Testing the correlations of five spins 3/2

Let Cᵢⱼ = 4⟨Sᵢ·Sⱼ⟩, with ħ = 1. Does any state have these values?
  (a) C₁₂ = −5.6, C₁₃ = −9.8, C₁₄ = 1.8, C₁₅ = −5.6, C₂₃ = −0.5, C₂₄ = −7, C₂₅ = −0.4, C₃₄ = −9.3, C₃₅ = −2.5, C₄₅ = −2
  (b) C₁₂ = 4.5, C₁₃ = −14.5, C₁₄ = −5.5, C₁₅ = 4, C₂₃ = −5.5, C₂₄ = −11.5, C₂₅ = 1, C₃₄ = 2, C₃₅ = −3.5, C₄₅ = −4.5
  (c) C₁₂ = −9.3, C₁₃ = 0.3, C₁₄ = −4.2, C₁₅ = −2.8, C₂₃ = −2.8, C₂₄ = −2.8, C₂₅ = −4.2, C₃₄ = −8.3, C₃₅ = −11.4, C₄₅ = 0.3

(a) Each lies in a pair's range, [−15, 9]. The total spin S of a group fixes Σ Sᵢ·Sⱼ over its pairs at [S(S+1) − Σ s(s+1)]/2, and two groups with largest spins a ≥ b have a scalar product of at least −b(a + 1). So sums of C have floors, which the tables test on each group of sites.

For three sites, the sum over all pairs is at least 4·(3/4 − 3·(15/4))/2, at S = 1/2. The sum from each site in turn to the rest, such as C₁₂ + C₁₃, is at least 4·(−3/2)·4.
sites | all pairs ≥ −21 | each site with the rest ≥ −24
1 2 3 | −15.9 | −15.4, −6.1, −10.3
1 2 4 | −10.8 | −3.8, −12.6, −5.2
1 2 5 | −11.6 | −11.2, −6, −6
1 3 4 | −17.3 | −8, −19.1, −7.5
1 3 5 | −17.9 | −15.4, −12.3, −8.1
1 4 5 | −5.8 | −3.8, −0.2, −7.6
2 3 4 | −16.8 | −7.5, −9.8, −16.3
2 3 5 | −3.4 | −0.9, −3, −2.9
2 4 5 | −9.4 | −7.4, −9, −2.4
3 4 5 | −13.8 | −11.8, −11.3, −4.5

For four sites, the sum over all pairs is at least 4·(0 − 4·(15/4))/2, at S = 0. The sum from each site in turn to the rest, such as C₁₂ + C₁₃ + C₁₄, is at least 4·(−3/2)·(11/2). The three ways of splitting them into two pairs give sums such as C₁₃ + C₁₄ + C₂₃ + C₂₄, of at least 4·(−3)·4.
sites | all pairs ≥ −30 | each site with the rest ≥ −33 | two against two ≥ −48
1 2 3 4 | −30.4 | −13.6, −13.1, −19.6, −14.5 | −15.5, −13.6, −31.7
1 2 3 5 | −24.4 | −21, −6.5, −12.8, −8.5 | −16.3, −14.2, −18.3
1 2 4 5 | −18.8 | −9.4, −13, −7.2, −8 | −11.2, −20.2, −6.2
1 3 4 5 | −27.4 | −13.6, −21.6, −9.5, −10.1 | −15.6, −26.7, −12.5
2 3 4 5 | −21.7 | −7.9, −12.3, −18.3, −4.9 | −19.2, −12.2, −12

So no state has them: C₁₂ + C₁₃ + C₁₄ + C₂₃ + C₂₄ + C₃₄ = −5.6 − 9.8 + 1.8 − 0.5 − 7 − 9.3 = −30.4 is 1.3% beyond its floor.

(b) Each lies in a pair's range, [−15, 9].

sites | all pairs ≥ −21 | each site with the rest ≥ −24
1 2 3 | −15.5 | −10, −1, −20
1 2 4 | −12.5 | −1, −7, −17
1 2 5 | 9.5 | 8.5, 5.5, 5
1 3 4 | −18 | −20, −12.5, −3.5
1 3 5 | −14 | −10.5, −18, 0.5
1 4 5 | −6 | −1.5, −10, −0.5
2 3 4 | −15 | −17, −3.5, −9.5
2 3 5 | −8 | −4.5, −9, −2.5
2 4 5 | −15 | −10.5, −16, −3.5
3 4 5 | −6 | −1.5, −2.5, −8

sites | all pairs ≥ −30 | each site with the rest ≥ −33 | two against two ≥ −48
1 2 3 4 | −30.5 | −15.5, −12.5, −18, −15 | −37, −4.5, −19.5
1 2 3 5 | −14 | −6, 0, −23.5, 1.5 | −15, −0.5, −12.5
1 2 4 5 | −12 | 3, −6, −21.5, 0.5 | −12, −7.5, −4.5
1 3 4 5 | −22 | −16, −16, −8, −4 | −3, −13, −28
2 3 4 5 | −22 | −16, −7, −14, −7 | −12, −7, −25

So no state has them: C₁₂ + C₁₃ + C₁₄ + C₂₃ + C₂₄ + C₃₄ = 4.5 − 14.5 − 5.5 − 5.5 − 11.5 + 2 = −30.5 is 1.7% beyond its floor.

(c) Each lies in a pair's range, [−15, 9].

sites | all pairs ≥ −21 | each site with the rest ≥ −24
1 2 3 | −11.8 | −9, −12.1, −2.5
1 2 4 | −16.3 | −13.5, −12.1, −7
1 2 5 | −16.3 | −12.1, −13.5, −7
1 3 4 | −12.2 | −3.9, −8, −12.5
1 3 5 | −13.9 | −2.5, −11.1, −14.2
1 4 5 | −6.7 | −7, −3.9, −2.5
2 3 4 | −13.9 | −5.6, −11.1, −11.1
2 3 5 | −18.4 | −7, −14.2, −15.6
2 4 5 | −6.7 | −7, −2.5, −3.9
3 4 5 | −19.4 | −19.7, −8, −11.1

sites | all pairs ≥ −30 | each site with the rest ≥ −33 | two against two ≥ −48
1 2 3 4 | −27.1 | −13.2, −14.9, −10.8, −15.3 | −9.5, −24.6, −20.1
1 2 3 5 | −30.2 | −11.8, −16.3, −13.9, −18.4 | −9.5, −26.3, −24.6
1 2 4 5 | −23 | −16.3, −16.3, −6.7, −6.7 | −14, −14.6, −17.4
1 3 4 5 | −26.1 | −6.7, −19.4, −12.2, −13.9 | −26.7, −10.5, −15
2 3 4 5 | −29.2 | −9.8, −22.5, −10.8, −15.3 | −26.7, −15, −16.7

So no state has them: C₁₂ + C₁₃ + C₁₅ + C₂₃ + C₂₅ + C₃₅ = −9.3 + 0.3 − 2.8 − 2.8 − 4.2 − 11.4 = −30.2 is 0.67% beyond its floor.